Weighted clusters for the spin-1/2 XXZ model on the diamond-decorated body-centred cubic lattice, J = (−1, −1), Δ = −1.5

Spins 1/2 sit on the infinite body-centred cubic lattice with every bond replaced by a bonded pair of sites, each joined to both its ends. Its 3D cell has nine sites (A, B1 to B8), and B1(1,0,0) is B1 shifted by (1,0,0) cells. Each cell's 20 bonds form two symmetry classes:
class 1, J₁ = −1: A–B1, A–B1(1,0,0), A–B2, A–B2(−1,−1,−1), A–B3, A–B3(0,0,1), A–B4, A–B4(0,1,0), A–B5, A–B5(0,0,1), A–B6, A–B6(0,1,0), A–B7, A–B7(1,0,0), A–B8, A–B8(−1,−1,−1) (making a connected net)
class 2, J₂ = −1: B1–B7, B2–B8, B3–B5, B4–B6 (making dimers)
H = Σ J (SˣᵢSˣⱼ + SʸᵢSʸⱼ + Δ SᶻᵢSᶻⱼ) counts each bond once, with Δ = −1.5 and ħ = 1. Bound the ground-state energy per site, e.

Bounds are rounded outwards (lower ones down, upper ones up). Gaps and percentages come from the printed numbers.

Let t₁, t₂ be the means of ⟨SˣSˣ + SʸSʸ⟩ over each class and z₁, z₂ those of ⟨SᶻSᶻ⟩ over each class. Then e = −(16/9)t₁ − (4/9)t₂ + (8/3)z₁ + (2/3)z₂. One bond splits by its total Sᶻ, with levels −0.875, 0.125, 0.375. Term by term, e ≥ −(20/9) × 0.875 > −1.9445.

Any state bounds e from above. These repeat a unit along the given cell vectors, perhaps with commuting or disjoint gates on top, so that interval arithmetic can evaluate them on the infinite lattice.
optimized unit | repeated by | e ≤
nine unentangled spins | (1,0,0) (0,1,0) (0,0,1) | −0.5555
nine spins with 20 commuting gates exp(−iθSᶻSᶻ), one a bond, in local axes | (1,0,0) (0,1,0) (0,0,1) | −0.7023
one 16-site and one 11-site cluster | (1,1,3) (1,0,0) (0,1,0) | −0.6743
one 16-site and one 11-site cluster joined by three 4-site gates | (1,1,3) (1,0,0) (0,1,0) | −0.6900

For Anderson's cluster bound, spread one cell's total couplings, −16 for t₁, −4 for t₂, 24 for z₁ and 6 for z₂, over the matching terms in a cluster, to make an operator W. Averaged over its symmetry copies, ⟨W⟩ = 9e in the ground state, so e ≥ λ/9 for its lowest eigenvalue λ. The weights can be tuned, and other terms added with weights that cancel over equivalent places, since neither changes that average. These are six of 44 clusters tried with tuned weights, each the best trade-off of bound and simplicity in its size range, except IV, picked as a weaker contrast:
I, a triangle with two of its 15 neighbours: A, B1, B7, B1(1,0,0), B7(1,0,0)
II, B1 with its three neighbours and three further sites: B1, A(−1,0,0), B7, A, B3(−1,0,0), B4(−1,0,0), B8(−1,0,0)
III, a triangle with six of its 15 neighbours: A, B1, B7, B2, B3, B4, B5, B6, B8
IV, a class-2 bond with its two neighbours and six further sites: B1, B7, A, A(−1,0,0), B1(1,0,0), B1(−1,0,0), B7(1,0,0), B7(−1,0,0), A(1,0,0), A(−2,0,0)
V, a triangle with nine of its 15 neighbours: A, B1, B7, A(−1,0,0), B1(1,0,0), B7(1,0,0), B2, B3, B4, B5, B6, B8
VI, A with 13 of its 16 neighbours: A, B1, B7, B1(1,0,0), B7(1,0,0), B2, B5, B6, B3, B4, B8, B3(0,0,1), B4(0,1,0), B8(−1,−1,−1)

The table has certified lower bounds on e, with the number of free weights in brackets. The gap is from a row's best bound to the best trial state's energy, relative to that energy's magnitude, 0.7023.
cluster | sites | bonds by class | equal weights | tuned weights | added pair terms | added four-site terms | gap | seconds
I | 5 | 4+2 | −0.9129 | none free | none free | none free | 30% | <0.1
II | 7 | 7+1 | −0.9160 | −0.8760 (8) | none free | −0.8760 (12) | 25% | 0.3
III | 9 | 8+4 | −0.7987 | none free | none free | none free | 14% | 0.4
IV | 10 | 12+3 | −0.9247 | −0.8784 (6) | −0.8770 (10) | −0.8756 (96) | 25% | 3
V | 12 | 12+5 | −0.8230 | −0.7707 (10) | −0.7707 (14) | −0.7707 (134) | 9.7% | 3
VI | 14 | 13+5 | −0.7605 | −0.7530 (16) | −0.7304 (52) | not run | 4.0% | 17
On VI, tuned weights close 13% of the gap from −0.7605 and added pair terms 39%. The 9 sites of III beat the 10 of IV by 0.0769.

Number the sites of V from 1 to 12. Each row's terms share its weight evenly.
for | terms | equal weight | mean in a ground state of that W | tuned weight
t₁ | 1–2, 1–3 | −8/3 | 0.249 | −3.16
t₁ | 1–5, 1–6 | −8/3 | 0.223 | −3.2
t₁ | 1–7, 1–8, 1–9, 1–10, 1–11, 1–12 | −8 | 0.223 | −9.59
t₁ | 2–4, 3–4 | −8/3 | 0.348 | −0.05
t₂ | 2–3 | −0.8 | 0.238 | −0.8
t₂ | 5–6 | −0.8 | 0.423 | −0.8
t₂ | 7–12, 8–10, 9–11 | −2.4 | 0.423 | −2.4
z₁ | 1–2, 1–3 | 4 | −0.056 | 4.9
z₁ | 1–5, 1–6 | 4 | −0.021 | 4.8
z₁ | 1–7, 1–8, 1–9, 1–10, 1–11, 1–12 | 12 | −0.021 | 14.41
z₁ | 2–4, 3–4 | 4 | −0.128 | −0.11
z₂ | 2–3 | 1.2 | 0.012 | 1.2
z₂ | 5–6 | 1.2 | −0.173 | 1.2
z₂ | 7–12, 8–10, 9–11 | 3.6 | −0.173 | 3.6
Equal weights let z₁ be −0.128 on 2–4 but −0.021 on the equivalent 1–7. Tuning gives these two terms the weights −0.055 and 2.4, and both means become −0.028 in a mixture of the tuned W's lowest states. For total Sᶻ = 0, 1, 2, 3, 4, W's lowest levels are −6.9361, −6.9307, −6.5536, −6.0994, −5.6291, and no other sector goes below the least of them. With these rounded weights, interval Cholesky factorization proves W ≥ −6.9362, so e ≥ −0.7707.

The best lower bound is the table's entry for VI with added pair terms, whose certificate isn't printed. So −0.7304 ≤ e ≤ −0.7023, which is 0.1468 to 0.1749 below the unentangled state's −0.5555.
uncertified mean | optimum of cluster VI | best trial state | difference × coefficient in e
t₁ | 0.2262 | 0.2230 | 0.0057
t₂ | 0.4047 | 0.3727 | 0.0142
z₁ | −0.0169 | −0.0219 | −0.0133
z₂ | −0.1547 | −0.1227 | 0.0213
The last column adds up to 0.0279, which differs from cluster VI's gap of 0.0281 owing to rounding.

Retuning cluster V, without added terms, at other values of Δ gives these bounds, beside its uncertified means:
Δ | e ≥ | t₁ | t₂ | z₁ | z₂
−3 | −1.0344 | 0.04 | 0.003 | −0.24 | 0.25
−2.5 | −0.8887 | 0.23 | 0.41 | −0.03 | −0.16
−2 | −0.8284 | 0.23 | 0.40 | −0.03 | −0.15
−1 | −0.7164 | 0.25 | 0.38 | −0.03 | −0.13
−0.5 | −0.6664 | 0.26 | 0.36 | −0.03 | −0.11
0.5 | −0.5850 | 0.27 | 0.31 | −0.02 | −0.06
Used as a trial state at another Δ, the original ground state has energy e + (−(16/9)z₁ − (4/9)z₂)(Δ + 1.5), which can't be below that row's bound. Since e ≤ −0.7023, Δ = 0.5 gives (16/9)z₁ + (4/9)z₂ ≤ (−0.5850 + 0.7023)/(−2) ≤ −0.058 and Δ = −2.5 gives (16/9)z₁ + (4/9)z₂ ≥ (−0.8887 + 0.7023)/1 ≥ −0.187.